Casimir inequalities for the spin-(1, ½, 3/2, ½) Heisenberg chain of corner-sharing pentagons

Each cell n ∈ ℤ has spins aₙ, bₙ, cₙ and dₙ of lengths 1, ½, 3/2 and ½ (ħ = 1), and

H = Σₙ [aₙ·bₙ + bₙ·dₙ + dₙ·aₙ₊₁ + aₙ·cₙ + cₙ·aₙ₊₁].

Bound the ground-state energy per cell, e, in exact rationals by adding angular momenta.

Bounds and percentage ranges are rounded outwards (lower ends down, upper ends up), but a fraction's decimal after ≈ is rounded to the nearest. The gap and percentages come from the printed bounds.

Averaged over n, let x = ⟨aₙ·bₙ + dₙ·aₙ₊₁⟩/2, y = ⟨bₙ·dₙ⟩ and z = ⟨aₙ·cₙ + cₙ·aₙ₊₁⟩/2, so that e = 2x + y + 2z. A block here is two groups of spins, with one coupling inside each and one between them. The pairs in a group of total length A add up to [A(A + 1) − Σs(s + 1)]/2, and groups of lengths A ≥ B have a scalar product in [−B(A + 1), AB]. A block's lowest level, averaged over its images under the lattice's symmetries, is a linear inequality on the means, and a linear program combines these.

Single bonds give x ≥ −1, y ≥ −3/4 and z ≥ −5/2, so e ≥ −2 − 3/4 − 5 = −31/4 = −7.75.

Blocks of three spins:
- b₁·(a₁ + d₁) ≥ −½×(3/2 + 1), so x + y ≥ −5/4 (the last optimum had −7/4).
- a₂·(c₁ + c₂) ≥ −1×(3 + 1), so z ≥ −2 (was −5/2).
Then e = x + (x + y) + 2z ≥ −1 − 5/4 − 4 = −25/4 = −6.25. An optimal point is x = −1, y = −1/4, z = −2.

Blocks of four spins:
- a₂·(c₁ + d₁ + c₂) ≥ −1×(7/2 + 1), so x + 2z ≥ −9/2 (was −5).
Then e = (x + y) + (x + 2z) ≥ −5/4 − 9/2 = −23/4 = −5.75. An optimal point is x = −1/2, y = −3/4, z = −2. Such blocks of five or six gain nothing in x, y and z alone.

Bring in the uncoupled p = ⟨bₙ·cₙ + cₙ·dₙ⟩/2, q = ⟨dₙ·bₙ₊₁⟩, r = ⟨cₙ·bₙ₊₁ + dₙ·cₙ₊₁⟩/2 and t = ⟨cₙ·cₙ₊₁⟩, which must cancel in the end:
- With c₁ + d₁ + b₂ + c₂ of length 0, 1, 2, 3 or 4, 4 a₂·(c₁ + d₁ + b₂ + c₂) + c₁·d₁ + c₁·b₂ + c₁·c₂ + d₁·b₂ + d₁·c₂ + b₂·c₂ is at least −9/2, −23/2, −27/2, −29/2 or −29/2, so 8x + 8z + 2p + q + 2r + t ≥ −29/2.
- With b₁ + d₁ of length 0 or 1, −2 c₁·(b₁ + d₁) + 3 b₁·d₁ is at least 0 − 9/4 = −9/4 or −3 + 3/4 = −9/4, so 3y − 4p ≥ −9/4.
- With c₁ + d₁ and b₂ + c₂ of lengths (1, 1), (1, 2), (2, 1) or (2, 2), −2 (c₁ + d₁)·(b₂ + c₂) + c₁·d₁ + 2 b₂·c₂ is at least −2 − 5/4 − 5/2 = −23/4, −4 − 5/4 + 3/2 = −15/4, −4 + 3/4 − 5/2 = −23/4 or −8 + 3/4 + 3/2 = −23/4, so 3p − 2q − 4r − 2t ≥ −23/4.
Then e = (1/4)(8x + 8z + 2p + q + 2r + t) + (11/32)y + (7/32)(3y − 4p) + (1/8)(3p − 2q − 4r − 2t) ≥ −29/8 − 33/128 − 63/128 − 23/32 = −163/32 ≈ −5.0938. An optimal point is x = −1/2, y = −3/4, z = −107/64, p = 0, q = −1/4, r = 11/16, t = 7/4.

All two-group blocks of up to six among seven consecutive spins (ordered a₁, b₁, c₁, d₁, a₂, …), with 15 unknowns, stay at −163/32. The uncoupled p, q, r and t were picked with hindsight, by trying subsets of the means in this program's certificate.

From above, take products of blocks in which two groups at full length are coupled to their least total spin. The projection theorem gives the moments, and a bond between blocks has their product. Periods of 1 and 2 cells were searched.
- Single spins, repeated every cell: point a₁ up and b₁, c₁, d₁ down. Then x = −1/2, y = 1/4 and z = −3/2, so e ≤ −15/4 = −3.75.
- Pairs: nothing lower was found.
- Up to five spins, repeated every two cells: couple c₁ + d₁ + b₂ + c₂ (spin 4) with a₂ to total spin 3, pointing down, so that, for example, ⟨d₁·a₂⟩ = −5/8, ⟨c₁·a₂⟩ = −15/8, ⟨dᶻ₁⟩ = −15/32, ⟨cᶻ₁⟩ = −45/32 and ⟨aᶻ₂⟩ = 3/4; point a₁ up and b₁, d₂ down. Then x = (−2×1/2 − 2×5/8)/4 = −9/16, y = 15/64 and z = (−2×45/32 − 2×15/8)/4 = −105/64, so e ≤ −267/64 ≈ −4.1719.

Numerically, locally translation-invariant density matrices on 9 spins certify e ≥ −4.896 (3 s for the best cluster tried), and a matrix-product state of bond dimension 32 certifies e ≤ −4.785 (2 s). The gap between the rational bounds −163/32 and −267/64 is 0.922, about 19% of |e| ≈ 4.785. By the numerical bounds, the rational lower bound's own error is 21 to 34% of that gap.

The matrix-product state has x = −0.218, y = −0.644, z = −1.852, p = 0.044, q = 0.017, r = 0.277 and t = 1.781 (uncertified). Its excess over −163/32, which includes its own error, is the sum of each inequality's slack times its multiplier:

inequality | slack | multiplier | product
8x + 8z + 2p + q + 2r + t ≥ −29/2 | 0.380 | 1/4 | 0.095
y ≥ −3/4 | 0.106 | 11/32 | 0.036
3y − 4p ≥ −9/4 | 0.142 | 7/32 | 0.031
3p − 2q − 4r − 2t ≥ −23/4 | 1.178 | 1/8 | 0.147

These products, from the rounded means, add up to 0.309.

With coupling J on the z bonds, e = 2x + y + 2Jz. Keep to coupled pairs. Other blocks then matter too:
- a₂·(c₁ + d₁ + b₂) ≥ −1×(5/2 + 1), so 2x + z ≥ −7/2.
- a₂·(c₁ + d₁ + b₂ + c₂) ≥ −1×(4 + 1), so x + z ≥ −5/2.

J | optimal x, y, z | e ≥
0 to 1/2 | −1, −1/4, −3/2 | −9/4 − 3J
1/2 to 4 | −1/2, −3/4, −2 | −7/4 − 4J